Quantum energy of scalar vibrations on a two-dimensional net with coordination 4 and 6 at T = 1/2

The infinite net has sites A, B, C and D in each cell (r₁,r₂). The bonds are A–A(0,1), A–C(−1,0), A–C(−1,−1), A–D, A–D(0,−1), B–B(0,1), B–C, B–D(0,−1), C–C(0,1), C–D, D–D(0,1) and their translates, where a bare letter means cell 0. Each site has one displacement u, with mass 1. Bonds have energy ½κ(u − u′)², with κ = 1 on every bond. With ħ and Boltzmann's constant 1, bound W, the excess of the quantum over the classical mean energy per mode.

Bounds are rounded outwards (lower ones down, upper ones up), and the gaps between them come from the printed numbers.

W is the mean of g = T(y coth y − 1), y = √x, over the eigenvalues x = ω² of D, the matrix of force constants. As a sum of 2Tx/(x + ν²) over Matsubara frequencies ν, g(x) has derivatives of alternating sign. The largest absolute row sum of D is 12, so x ≤ 12.

Summing the squares in a row of Dᵏ gives the diagonal of D²ᵏ.
At A, D²: 6² + 6×1² = 42; D⁴: 42² + 6×10² + 4×2² + 10×1² = 2390; D⁶: 312² + 2×87² + 4×86² + 4×31² + 2×15² + 2×14² + 2×13² + 4×12² + 4×4² + 8×3² + 2×2² + 6×1² = 147816.
At B, D²: 4² + 4×1² = 20; D⁴: 20² + 2×10² + 2×8² + 2×3² + 2×2² + 6×1² = 760; D⁶: 116² + 2×90² + 2×58² + 2×45² + 2×29² + 2×13² + 4×12² + 2×6² + 2×4² + 4×3² + 2×2² + 6×1² = 43184.
At C and D, D²: 6² + 6×1² = 42; D⁴: 42² + 12² + 2×11² + 3×10² + 2×3² + 5×2² + 6×1² = 2494; D⁶: 316² + 124² + 2×106² + 90² + 2×86² + 50² + 45² + 34² + 2×31² + 30² + 29² + 3×15² + 14² + 2×12² + 2×6² + 4² + 7×3² + 3×2² + 8×1² = 171270.

For k = 0, 1, …, the moments mₖ = ⟨xᵏ⟩ begin 1, 11/2, 73/2, 265, 4069/2, 16238, 133385, 1120338. The means of (12 − x)xᵏ begin 13/2, 59/2, 173, 2291/2, 8176, 61471.

A Gauss, Radau or Lobatto rule replaces the spectrum by a few weighted nodes with the same moments up to order K, fixing none, one or both ends of x's range as nodes. The others are the roots of a polynomial that is orthogonal under the weight which vanishes at those ends. The rule integrates a Hermite interpolant of g, whose remainder has one sign, so rules with a node at 0 give lower bounds and the others upper bounds.
K = 1: Lobatto gives (13/24) g(0) + (11/24) g(12), so W ≥ 0.566.
   Gauss gives g(11/2), so W ≤ 0.695.
K = 2: Radau gives (25/146) g(0) + (121/146) g(73/11), so W ≥ 0.665.
   Radau gives (169/194) g(59/13) + (25/194) g(12) ≈ 0.5189 + 0.1592, so W ≤ 0.679.
K = 3: Lobatto gives (339/2768) g(0) + 0.81986 g(346/59) + (167/2896) g(12) ≈ 0 + 0.59855 + 0.07124, so W ≥ 0.6697.
   Gauss, from the roots of 25x² − 257x + 501, gives 0.42874 g(2.6142) + 0.5713 g(7.666) ≈ 0.1607 + 0.5115, so W ≤ 0.6722.
K = 4: Radau, from the roots of 167x² − 2023x + 5379, gives (116/1793) g(0) + 0.5066527 g(3.941162) + 0.428651 g(8.17261) ≈ 0 + 0.268925 + 0.402426, so W ≥ 0.67135.
   Radau, from the roots of 113x² − 1041x + 1717, gives 0.339130 g(2.15215) + 0.63977 g(7.0602) + (116/5497) g(12) ≈ 0.107135 + 0.538490 + 0.026071, so W ≤ 0.67170.
K = 5: Lobatto, from the roots of 15453x² − 172082x + 409111, gives 0.05218 g(0) + 0.431094 g(3.44021) + 0.507334 g(7.69563) + 0.009391 g(12) ≈ 0 + 0.204317 + 0.455533 + 0.011602, so W ≥ 0.671452.
   Gauss, from the roots of 72x³ − 1093x² + 4589x − 4425, gives 0.1927017 g(1.372195) + 0.5032909 g(5.207314) + 0.3040074 g(8.601047) ≈ 0.0405025 + 0.3346926 + 0.2963211, so W ≤ 0.671517.
K = 6: Radau, from the roots of 128325x³ − 2216379x² + 11429476x − 16529573, gives 0.03383 g(0) + 0.2661360 g(2.430723) + 0.4686785 g(5.981552) + 0.23135741 g(8.8593324) ≈ 0 + 0.0936008 + 0.3474634 + 0.2304286, so W ≥ 0.671492.
   Radau, from the roots of 512343x³ − 7232949x² + 27636740x − 23211163, gives 0.159581 g(1.16663) + 0.460561 g(4.71542) + 0.376184 g(8.23535) + 0.0036735 g(12) ≈ 0.028856 + 0.282944 + 0.355165 + 0.004538, so W ≤ 0.671503.

Gaps are relative to the last row's midpoint, W ≈ 0.671.
K | W ≥ | W ≤ | gap/W
6 | 0.671492 | 0.671503 | 0.0016%
7 | 0.6714955 | 0.6714975 | 0.00030%
8 | 0.67149674 | 0.67149704 | 4.5×10⁻⁵%
These rules and 20 exact moments took 0.07 s. The Wigner–Kirkwood series begins 11/12 − 73/180 + 53/189 − 4069/18900 ≈ 0.5762. Over a range of T, K = 8 gives:
T | W ≥ | W ≤
2 | 0.223091 | 0.223092
1 | 0.415000 | 0.415001
1/2 | 0.671496 | 0.671498
1/4 | 0.884511 | 0.884602
1/8 | 1.0054 | 1.0066

Taking diagonal elements on A alone, with moments 1, 6, 42, 312, 2390, 18664, …, bounds its kinetic energy per coordinate: 0.61079327 ≤ ⟨p²/2m⟩ ≤ 0.61079339, where classically it is 1/4.